The Neumann gap of a polyomino of 21 squares

· · · A B C ·
· · · D E · ·
· · F G H I ·
· J K L M N O
P Q R S T · ·
· · U · · · ·

With ∂ψ/∂n = 0 on the boundary of these 21 unit squares, the continuum −∇² has λ₁ = 0. Bound λ₂. Does the Payne–Weinberger bound for convex regions survive?

Bounds are rounded outwards (lower ones down, upper ones up). Widths come from the printed bounds.

Let m be the mean of ψ on a square. Over adjacent pairs, Σ(m − m′)² ≤ ∫|∇ψ|², and the variance within the squares is at most ∫|∇ψ|²/π². Adding the variances between and within them gives 1/λ₂ ≤ 1/a + 1/π², where a is the gap of the squares' graph Laplacian.

Dropping BE, EH, FK, HM, IN, QR, RS and ST leaves a tree. Join every pair of squares by its path. By Cauchy–Schwarz, 21/a is at most the largest total length of the paths through one link.

link | smaller side | sizes | each side's summed distances to it | total length
GL | ABCDEFGHI | 9, 12 | 16, 24 | 9×12 + 12×16 + 9×24 = 516
KL | JKPQRU | 6, 15 | 9, 34 | 6×15 + 15×9 + 6×34 = 429
DG | ABCDE | 5, 16 | 7, 40 | 5×16 + 16×7 + 5×40 = 392
LM | MNOT | 4, 17 | 4, 41 | 4×17 + 17×4 + 4×41 = 300
AD | ABC | 3, 18 | 3, 57 | 3×18 + 18×3 + 3×57 = 279
JK | JPQ | 3, 18 | 3, 52 | 3×18 + 18×3 + 3×52 = 264
AB | BC | 2, 19 | 1, 75 | 2×19 + 19×1 + 2×75 = 207
JQ | PQ | 2, 19 | 1, 70 | 2×19 + 19×1 + 2×70 = 197
MN | NO | 2, 19 | 1, 59 | 2×19 + 19×1 + 2×59 = 175
KR | RU | 2, 19 | 1, 55 | 2×19 + 19×1 + 2×55 = 167
GH | HI | 2, 19 | 1, 49 | 2×19 + 19×1 + 2×49 = 155
BC | C | 1, 20 | 0, 94 | 20 + 94 = 114
PQ | P | 1, 20 | 0, 89 | 20 + 89 = 109
NO | O | 1, 20 | 0, 78 | 20 + 78 = 98
RU | U | 1, 20 | 0, 74 | 20 + 74 = 94
HI | I | 1, 20 | 0, 68 | 20 + 68 = 88
DE | E | 1, 20 | 0, 62 | 20 + 62 = 82
MT | T | 1, 20 | 0, 61 | 20 + 61 = 81
FG | F | 1, 20 | 0, 51 | 20 + 51 = 71
LS | S | 1, 20 | 0, 48 | 20 + 48 = 68

So a ≥ 7/172 and λ₂ ≥ 0.0405. The full Laplacian has the diagonal (2, 3, 1, 3, 3, 2, 4, 4, 2, 2, 4, 4, 4, 3, 1, 1, 3, 4, 3, 2, 1). With 0.189 taken off it, the pivots are 1.81, 2.26, 0.368, 1.96, 0.630, 1.81, 1.77, −0.621, 3.42, 1.81, 2.95, 4.51, 4.53, 2.30, 0.376, 0.811, 0.909, 1.81, 1.88, 1.14, 0.011. Only H's is negative, so a > 0.189 and λ₂ ≥ 0.185. From above, try a bilinear ψ with these corner values:

  ·   ·   ·  18  19  21  23   ·
  ·   ·   ·  15  15  19  23   ·
  ·   ·  −4   3   9   9   7   ·
  · −16 −10  −4   2   5   7   8
−23 −19 −15  −9  −4   1   7   8
−22 −21 −17 −13  −5  −3   ·   ·
  ·   · −17 −17   ·   ·   ·   ·

Summed from A to U, ∫|∇ψ|² = (76 + 112 + 64 + 576 + 424 + 508 + 510 + 204 + 40 + 250 + 366 + 364 + 250 + 136 + 6 + 48 + 120 + 208 + 300 + 120 + 64)/6 = 791, ∫ψ² = (10138 + 12376 + 16672 + 4248 + 6292 + 760 + 480 + 1506 + 1780 + 8224 + 3432 + 688 + 160 + 964 + 2028 + 16278 + 11724 + 6664 + 2310 + 330 + 9244)/36 = 6461/2 and ∫ψ = −7/4. Without its mean, ψ gives λ₂ ≤ 0.245. On triangles of diameter h, Crouzeix–Raviart elements with Liu's correction, and conforming linear ones, give these lower and upper bounds:

h | edges | lower | upper | width/upper | time
1 | 140 | 0.203 | 0.245 | 17% | 8 ms
1/2 | 532 | 0.213 | 0.230 | 7.4% | 20 ms
1/4 | 2072 | 0.2178 | 0.2240 | 2.8% | 60 ms
1/8 | 8176 | 0.2196 | 0.2220 | 1.1% | 0.4 s (also bounding λ₃ to λ₆)

The farthest corners are 6 apart across and 5 in height. For a convex region, Payne and Weinberger would give λ₂ ≥ π²/61 ≥ 0.161. Here it happens to hold, since λ₂ ≥ 0.2196.